Three-index conditions on a few orbitals: disilene (H₂SiSiH₂), (10e, 10o)

The model geometry is C2h, with these bond lengths in Å: Si1–Si2 2.15; Si1–H1, Si1–H2, Si2–H3, Si2–H4 1.49. Angle: H1–Si1–Si2 120°. Dihedrals: H1–Si1–Si2–H3 31°, H2–Si1–Si2–H3 180°. H is the Coulomb Hamiltonian of 10 electrons in the 10 natural orbitals of a ¹Ag CASSCF/cc-pVDZ solution, with 11 inner orbitals (5 ag, 1 bg, 1 au, 4 bu) kept full. This finite model is defined by its integrals in double precision, and its lower bounds say nothing about the continuum.

Orbitals (C2h labels; main atomic weights):
1 (bu): σ(Si–H); H 1s 45%, Si 3s 34%
2 (ag): σ(Si–H); H 1s 53%, Si 3p 29%
3 (au): mixed; H 1s 53%, Si 3p 46%
4 (bg): σ(Si–H); H 1s 61%, Si 3p 38%
5 (bu): π(Si1–Si2); Si 3p 91%
6 (ag): π*(Si1–Si2); Si 3p 92%
7 (bu): σ*(Si–Si, Si–H); H 1s 52%, Si 3s 36%
8 (ag): σ*(Si–H); H 1s 41%, Si 3p 29%
9 (au): mixed; Si 3p 50%, H 1s 46%
10 (bg): mixed; Si 3p 58%, H 1s 37%

The determinant Φ with occupations |2222200000⟩ lies at −580.1100 hartree. E is H's lowest singlet eigenvalue, in millihartree (mEh) from there, and −E will be called the correlation energy. On which orbitals must T1 and T2′ be imposed to mend the DQG lower bound?

Energy bounds are rounded outwards (lower ones down, upper ones up). The gaps and percentages that follow come from the printed numbers.

⟨H⟩ is linear in the one- and two-electron density matrices (the moments), so its minimum under conditions that every state obeys is a lower bound, here certified in interval arithmetic. The minimizing moments are called the optimum. With annihilators a, occupations n = a†a and their total N, ⟨B†B⟩ ≥ 0 for any linear combination B of monomials aa (D), a†a† (Q) or a†a (G). For aaa (T1) or a†aa (T2), the three-electron terms cancel in ⟨B†B + BB†⟩ ≥ 0. T2′ is ⟨B†B + CC†⟩ ≥ 0, where C is of type a†aa and B adds single annihilators to it. The moments are spin-invariant, and obey the sum rules ⟨X(N − 10)⟩ = ⟨XS_z⟩ = 0 for X = 1 or a†a.

Full CI (4,936 ¹Ag functions) gives a state Ψ with the leading weights |2222200000⟩ 0.888, |2222020000⟩ 0.066, |2211201100⟩ 0.0040, |2121201010⟩ 0.0033, |1122201100⟩ 0.0029, |2211200011⟩ 0.0024 and occupations 1.982, 1.979, 1.976, 1.973, 1.858, 0.143, 0.030, 0.023, 0.021, 0.014. Ψ proves E ≤ −85.3731 and is numerically exact, so a lower bound's gap to that is its own slack. DQG gives E ≥ −95.83 in 0.3 s, a gap of 10.4569 mEh, or 12% of the correlation energy.

Restricted to k orbitals, T1 and T2′ are matrices with one row for each operator, or k(2k² − k + 1) spin-adapted rows. The DQG optimum, with (uncertified) occupations 1.976, 1.974, 1.975, 1.972, 1.852, 0.151, 0.032, 0.026, 0.025, 0.018, violates them by over 10⁻⁵ on 5 of the 45 pairs, 56 of the 120 triples and 178 of the 210 quadruples of orbitals. An eigenvalue is the least value of a condition's mean square over B with coefficients of norm 1. Each line below adds the conditions on one of the most violated sets to DQG, or on all sets of a size at once, as separate matrices.
orbitals | rows | lowest eigenvalue | E ≥ | DQG gap closed
{1,9} | 14 | −0.00091 | −95.83 | 0%
{8,9} | 14 | −0.00070 | −95.83 | 0%
{5,6,7} | 48 | −0.0034 | −95.80 | 0.3%
{1,5,10} | 48 | −0.0033 | −95.77 | 0.6%
{5,6,8} | 48 | −0.0031 | −95.73 | 1.0%
{1,5,6,8} | 116 | −0.0086 | −95.17 | 6.3%
{4,5,6,9} | 116 | −0.0083 | −95.63 | 1.9%
{2,5,6,7} | 116 | −0.0069 | −95.49 | 3.3%
{1,5,6,7} | 116 | −0.0059 | −95.59 | 2.3%
all pairs | 630 | – | −95.83 | 0%
all triples | 5760 | – | −95.47 | 3.4%

Now grow the best of those quadruples, 1 [σ(Si–H)], 5 [π(Si1–Si2)], 6 [π*(Si1–Si2)] and 8 [σ*(Si–H)], by adding each time the orbital that exposes the lowest eigenvalue. The DQG optimum violates T1 on the set. Take B₁ = a₈↑a₅↑a₁↑ and B₂ = a₆↑a₅↑a₁↑ (braces are anticommutators).
rounded mean of | Ψ | DQG
{B₁†, B₁} = n₁↑n₅↑n₈↑ + (1−n₁↑)(1−n₅↑)(1−n₈↑) = 1 − n₁↑ − n₅↑ − n₈↑ + n₁↑n₅↑ + n₁↑n₈↑ + n₅↑n₈↑ | 0.0084 | 0.0037
{B₂†, B₂} = n₁↑n₅↑n₆↑ + (1−n₁↑)(1−n₅↑)(1−n₆↑) | 0.0014 | −0.0001
{B₁†, B₂} = [n₁↑n₅↑ − (1−n₁↑)(1−n₅↑)]a†₈↑a₆↑ = −(1 − n₁↑ − n₅↑)a†₈↑a₆↑ | 0.0021 | 0.0032
The last column's −0.0001 for B₂ is already impossible, and the cross term makes it worse. For B = B₁ − B₂, ⟨B†B + BB†⟩ = 0.0037 − 0.0001 − 2×0.0032 = −0.0028, against 0.0056 in Ψ.
The DQG optimum violates T2′ on the set. Take B₁ = a†₆↓a₅↑a₁↑, B₂ = a†₈↓a₅↑a₁↑ and B₃ = a†₁↓a₆↑a₅↑.
rounded mean of | Ψ | DQG
{B₁†, B₁} = n₁↑n₅↑(1−n₆↓) + (1−n₁↑)(1−n₅↑)n₆↓ = n₆↓ + n₁↑n₅↑ − n₁↑n₆↓ − n₅↑n₆↓ | 0.9203 | 0.9209
{B₂†, B₂} = n₁↑n₅↑(1−n₈↓) + (1−n₁↑)(1−n₅↑)n₈↓ | 0.9133 | 0.9198
{B₃†, B₃} = (1−n₁↓)n₅↑n₆↑ + n₁↓(1−n₅↑)(1−n₆↑) | 0.0012 | 0.0018
{B₁†, B₂} = −[n₁↑n₅↑ − (1−n₁↑)(1−n₅↑)]a†₈↓a₆↓ = (1 − n₁↑ − n₅↑)a†₈↓a₆↓ | −0.0023 | −0.0025
{B₁†, B₃} = [n₅↑ + (1−n₅↑)]a†₁↑a†₁↓a₆↓a₆↑ = a†₁↑a†₁↓a₆↓a₆↑ | −0.0139 | −0.0471
{B₂†, B₃} = [n₅↑ + (1−n₅↑)]a†₁↑a†₁↓a₈↓a₆↑ = a†₁↑a†₁↓a₈↓a₆↑ | 0.0010 | 0.0359
For B = B₁ − B₂ + 16B₃, the last column gives ⟨B†B + BB†⟩ = 0.9209 + 0.9198 + 256×0.0018 + 2×0.0025 − 32×0.0471 − 32×0.0359 = −0.3495, against 1.6686 in Ψ. With 116 rows on {1,5,6,8} (0.3 s), E ≥ −95.17: 6.3% of the DQG gap is closed.

Adding orbital 2, 3, 4, 7, 9 or 10 would expose an eigenvalue of −0.0044, −0.0026, −0.0026, −0.0076, −0.0028 or −0.0028, so 7 [σ*(Si–Si, Si–H)] is next. The previous optimum violates T1 on the enlarged set. Take B₁ = a₆↑a₅↑a₁↑ and B₂ = a₈↑a₇↑a₁↑.
rounded mean of | Ψ | optimum
{B₁†, B₁} = n₁↑n₅↑n₆↑ + (1−n₁↑)(1−n₅↑)(1−n₆↑) = 1 − n₁↑ − n₅↑ − n₆↑ + n₁↑n₅↑ + n₁↑n₆↑ + n₅↑n₆↑ | 0.0014 | 0.0006
{B₂†, B₂} = n₁↑n₇↑n₈↑ + (1−n₁↑)(1−n₇↑)(1−n₈↑) | 0.0034 | −0.0001
{B₁†, B₂} = [n₁↑ + (1−n₁↑)]a†₅↑a†₆↑a₈↑a₇↑ = a†₅↑a†₆↑a₈↑a₇↑ | 0.0000 | 0.0009
The last column's −0.0001 for B₂ is already impossible, and the cross term makes it worse. For B = B₁ − B₂, ⟨B†B + BB†⟩ = 0.0006 − 0.0001 − 2×0.0009 = −0.0013, against 0.0048 in Ψ.
The previous optimum violates T2′ on the enlarged set. Take B₁ = n₆↓a₆↑, B₂ = a₆↑, B₃ = a†₇↓a₇↑a₆↓ and B₄ = a†₇↓a₆↓a₅↑.
rounded mean of | Ψ | optimum
{B₁†, B₁} = n₆↑n₆↓ + (1−n₆↑)n₆↓ = n₆↓ | 0.0715 | 0.0765
B₂†B₂ = n₆↑ | 0.0715 | 0.0765
{B₃†, B₃} = n₆↓n₇↑(1−n₇↓) + (1−n₆↓)(1−n₇↑)n₇↓ | 0.0103 | 0.0079
{B₄†, B₄} = n₅↑n₆↓(1−n₇↓) + (1−n₅↑)(1−n₆↓)n₇↓ | 0.0018 | 0.0029
B₁†B₂ = n₆↑n₆↓ | 0.0692 | 0.0713
{B₁†, B₃} = a†₇↓a₇↑a₆↓a†₆↑a†₆↓a₆↓ = −a†₆↑a†₇↓a₇↑a₆↓ | 0.0006 | −0.0006
{B₁†, B₄} = a†₇↓a₆↓a₅↑a†₆↑a†₆↓a₆↓ = −a†₆↑a†₇↓a₆↓a₅↑ | −0.0001 | 0.0028
B₂†B₃ = a†₆↑a†₇↓a₇↑a₆↓ | −0.0006 | 0.0006
B₂†B₄ = a†₆↑a†₇↓a₆↓a₅↑ | 0.0001 | −0.0028
{B₃†, B₄} = −[n₆↓(1−n₇↓) − (1−n₆↓)n₇↓]a†₇↑a₅↑ = −(n₆↓ − n₇↓)a†₇↑a₅↑ | 0.0000 | 0.0034
For B = B₁ − B₂ + B₃ − 2B₄ and C = B₁ + B₃ − 2B₄, the last column gives ⟨B†B + CC†⟩ = 0.0765 + 0.0765 + 0.0079 + 4×0.0029 − 2×0.0713 − 2×0.0006 − 4×0.0028 − 2×0.0006 − 4×0.0028 − 4×0.0034 = −0.0085, against 0.0253 in Ψ. With 230 rows on {1,5,6,7,8} (0.4 s), E ≥ −94.80: 9.8% of the DQG gap is closed.

Adding orbital 2, 3, 4, 9 or 10 would expose an eigenvalue of −0.0074, −0.0032, −0.0026, −0.0024 or −0.0026, so 2 [σ(Si–H)] is next. The previous optimum violates T1 on the enlarged set. For B = a₆↑a₅↑a₂↑, {B†, B} = n₂↑n₅↑n₆↑ + (1−n₂↑)(1−n₅↑)(1−n₆↑) = 1 − n₂↑ − n₅↑ − n₆↑ + n₂↑n₅↑ + n₂↑n₆↑ + n₅↑n₆↑ has the mean 0.0013 in Ψ, but −0.0005 in that optimum.
The previous optimum violates T2′ on the enlarged set. Take B₁ = a†₇↓a₅↑a₂↑, B₂ = a†₂↓a₇↑a₅↑ and B₃ = a†₅↓a₆↑a₅↑.
rounded mean of | Ψ | optimum
{B₁†, B₁} = n₂↑n₅↑(1−n₇↓) + (1−n₂↑)(1−n₅↑)n₇↓ = n₇↓ + n₂↑n₅↑ − n₂↑n₇↓ − n₅↑n₇↓ | 0.9098 | 0.9118
{B₂†, B₂} = (1−n₂↓)n₅↑n₇↑ + n₂↓(1−n₅↑)(1−n₇↑) | 0.0720 | 0.0699
{B₃†, B₃} = n₅↑(1−n₅↓)n₆↑ + (1−n₅↑)n₅↓(1−n₆↑) | 0.0019 | 0.0031
{B₁†, B₂} = [n₅↑ + (1−n₅↑)]a†₂↑a†₂↓a₇↓a₇↑ = a†₂↑a†₂↓a₇↓a₇↑ | −0.0325 | −0.0267
{B₁†, B₃} = [n₅↑ + (1−n₅↑)]a†₂↑a†₅↓a₇↓a₆↑ = a†₂↑a†₅↓a₇↓a₆↑ | 0.0184 | 0.0467
{B₂†, B₃} = −[n₅↑ + (1−n₅↑)]a†₅↓a†₇↑a₆↑a₂↓ = −a†₅↓a†₇↑a₆↑a₂↓ | −0.0066 | −0.0154
For B = B₁ − 3B₂ − 14B₃, the last column gives ⟨B†B + BB†⟩ = 0.9118 + 9×0.0699 + 196×0.0031 + 6×0.0267 − 28×0.0467 − 84×0.0154 = −0.2925, against 1.0556 in Ψ. With 402 rows on {1,2,5,6,7,8} (0.8 s), E ≥ −93.61: 21% of the DQG gap is closed.

Adding orbital 3, 4, 9 or 10 would expose an eigenvalue of −0.0037, −0.0030, −0.0033 or −0.0035, so 3 [mixed] is next. With 644 rows on {1,2,3,5,6,7,8} (0.9 s), E ≥ −93.40: 23% of the DQG gap is closed.

Adding orbital 4, 9 or 10 would expose an eigenvalue of −0.0051, −0.0057 or −0.0052, so 9 [mixed] is next. With 968 rows on {1,2,3,5,6,7,8,9} (1.7 s), E ≥ −92.61: 31% of the DQG gap is closed.

Adding orbital 4 or 10 would expose an eigenvalue of −0.0093 or −0.0066, so 4 [σ(Si–H)] is next. With 1,386 rows on {1,2,3,4,5,6,7,8,9} (3.7 s), E ≥ −89.69: 59% of the DQG gap is closed.

Orbital 10 [mixed] comes last. With 1,910 rows on {1,2,3,4,5,6,7,8,9,10} (8.0 s), E ≥ −85.4818: 99% of the DQG gap is closed, and 0.1087 mEh (0.13% of the correlation energy) is left.

So 9 of the 10 orbitals, with 73% of the rows, bring 59% of what all 10 gain.